Is there a complete gap above band 2 of a face-centred cubic lattice with space group Fd3̄m?

An atom in the infinite continuum has H = −∇² + V with

V = 2 [sin(x + y) sin z + cos(x − y) cos z].

Lengths are in units of a/2π and energies of (2πħ/a)²/2m, for a cube of side a. Reciprocal vectors G = (h, j, l) have integer entries that are all even or all odd, and |G|² = h² + j² + l². Bound Δ = min E₃(k) − max E₂(k), over the whole Brillouin zone of the primitive cell.

Bounds are rounded outwards (lower ones down, upper ones up), and squared distances are rounded up. Percentages and bounds on Δ come from the printed numbers, unless marked “before rounding” or “by slope”.

Term by term V ≥ −(2×2) = −4, and subdividing the cell proves V ≥ v = −2.83. Treated as separate oscillators (uncertified), the wells give Δ ≈ 2.4.

well at (in units of π) | per primitive cell | V | curvatures κ | quanta √(2κ) | lowest level
(1/4, 1/4, 5/4) | 2 | −2.83 | 2.83, 2.83, 2.83 | 2.38, 2.38, 2.38 | 0.74

Symmetry and time reversal leave 1/48 of the zone, a polyhedron with corners Γ = (0, 0, 0), L = (1/2, 1/2, 1/2), X = (1, 0, 0), U = (1, 1/4, 1/4), K = (3/4, 3/4, 0) and W = (1, 1/2, 0), where |k|² ≤ 5/4. Plane waves up to a cutoff give upper bounds. On the rest H(k) ≥ d(G) = (|G| − |k|max)² − 2.83. If every d exceeds 2.4, subtracting Σ V|G⟩⟨G|V/(d − 2.4) over them (Schur) gives a lower matrix, whose levels below 2.4 are lower bounds at every k. Where a coarse search puts the edges, the two matrices give:

G² up to | waves | least d | E₂ at Γ | E₃ at U
8 | 27 | (√11 − 1.12)² − 2.83 ≈ 2.0 | ≤ 1.698, no lower bound | ≤ 1.401, no lower bound
16 | 65 | (√19 − 1.12)² − 2.83 ≈ 7.7 | [1.6367, 1.6381] | [1.3153, 1.3233]
27 | 169 | (√32 − 1.12)² − 2.83 ≈ 17.8 | [1.637571, 1.637573] | [1.319508, 1.319525]

With 169 waves, the symmetry points and corners show that Δ ≤ 1.32 − 1.637 = −0.317:

k | levels for V = 0 | lower bands, roughly | E₂ | E₃
Γ | 0, 3 (×8) | −0.59 | [1.637, 1.638] | [2.264, 2.265]
L | 3/4 (×2), 11/4 (×6) | −0.19 | [0.484, 0.485] | [1.936, 1.938]
X | 1 (×2), 2 (×4) | 0.17 | [0.173, 0.174] | [1.618, 1.619]
W | 5/4 (×4) | 0.19 | [0.187, 0.188] | [1.413, 1.414]
U | 9/8 (×3) | 0.07 | [0.291, 0.292] | [1.319, 1.320]

In between, use that H(k) − |k|² is affine in k. Cut the domain into eight cells and freeze the two lowest states of each centre. Their top Ritz value is at least E₂ and convex in k, so the corners prove E₂ ≤ 2.061:

corners (worst 6 cells) | top Ritz value there
Γ, L, K, (1/2, 1/4, 0) | 2.061, 0.640, 0.494, 0.951
Γ, X, (1/2, 1/8, 1/8), (1/2, 1/4, 0) | 2.052, 0.434, 0.933, 0.920
Γ, L, (1/2, 1/8, 1/8), (1/2, 1/4, 0) | 2.018, 0.599, 0.966, 0.963
(1/2, 1/4, 0), X, U, W | 0.988, 0.300, 0.336, 0.308
(1/2, 1/8, 1/8), X, U, (1/2, 1/4, 0) | 0.964, 0.310, 0.338, 0.971
(1/2, 1/8, 1/8), L, U, (1/2, 1/4, 0) | 0.941, 0.677, 0.467, 0.952

For E₃, cut the domain afresh, and in each cell add to the lower matrix a large multiple of the projector on the centre's two lowest states. That has rank two, so the least eigenvalue μ is still at most E₃. For any point c, μ − |k − c|² is concave in k, so its least value at the corners bounds the whole cell. With rounded entries this gives E₃ ≥ 1.155:

corners (worst 6 cells) | μ there | c | squared distance to c | least difference
Γ, X, U, W | 1.938, 1.528, 1.251, 1.230 | (0.81, 0.35, 0.06) | 0.783, 0.163, 0.083, 0.063 | 1.155
(1/2, 1/8, 1/8), L, U, (1/2, 1/4, 0) | 1.696, 1.756, 1.165, 1.533 | U | 0.282, 0.375, 0, 0.313 | 1.165
(3/8, 3/8, 0), (5/8, 5/8, 1/4), K, (1/2, 1/4, 0) | 1.562, 1.371, 1.179, 1.577 | K | 0.282, 0.094, 0, 0.313 | 1.179
(1/2, 1/4, 0), L, K, W | 1.519, 1.673, 1.197, 1.261 | (0.81, 0.69, 0) | 0.290, 0.383, 0.008, 0.073 | 1.188
(1/2, 1/4, 0), L, U, W | 1.531, 1.672, 1.221, 1.235 | (1, 0.36, 0.14) | 0.282, 0.400, 0.025, 0.040 | 1.195
(3/8, 3/8, 0), L, (5/8, 5/8, 1/4), (1/2, 1/4, 0) | 1.517, 1.852, 1.419, 1.519 | (0.59, 0.52, 0.18) | 0.100, 0.111, 0.018, 0.114 | 1.401

Conversely, E₂ ≥ 1.637571 at Γ and E₃ ≤ 1.29033 at about (0.672, 0.664, 0), found by the bisection below, so Δ ≤ −0.347241. The slack is the distance to that, as a share of its size. Now bisect the worst cell repeatedly, each half keeping its parent's bound if that is better. Here the corner values and distances aren't rounded. For comparison, the last column uses only that √(E + 2.83) has slope at most 1 in k, with at least as many cells.

cells | max E₂ ≤ | min E₃ ≥ | Δ ≥ | slack | time | Δ ≥, by slope
3 + 3 | 2.265 | 1.082 | −1.183 | 241% | 0.1 s | −5.077
8 + 8 | 2.061 | 1.165 | −0.896 | 158% | 0.3 s | −3.844
40 + 40 | 1.652 | 1.269 | −0.383 | 10% | 1.4 s | −1.660
200 + 200 | 1.63758 | 1.29016 | −0.34742 | 0.052% | 6.5 s | −0.922

So −0.34742 ≤ Δ ≤ −0.347241, and the bands overlap. Before rounding, the cutoff's uncertainty in the two levels behind the upper bound makes up 15% of this interval. Discarding the cells whose bounds rule them out puts the maximum within 0.0011 of Γ and the minimum within 0.46 of (0.672, 0.664, 0), up to symmetry, so the overlap is indirect. The symmetry points and corners alone overestimate Δ by at least 1.319 − 1.638 + 0.3472 = 0.0282.

The same proof at other depths gives:

V scaled by | max E₂ | min E₃ | Δ
0.5 | [2.487, 2.488] | [1.327, 1.330] | [−1.161, −1.157]
1 | [1.637571, 1.63758] | [1.29016, 1.29033] | [−0.34742, −0.347241]
1.5 | [0.718, 0.719] | [1.012, 1.014] | [0.293, 0.296]
2 | [−0.238, −0.237] | [0.557, 0.560] | [0.794, 0.798]

The gap opens between 1 and 1.5 times this depth.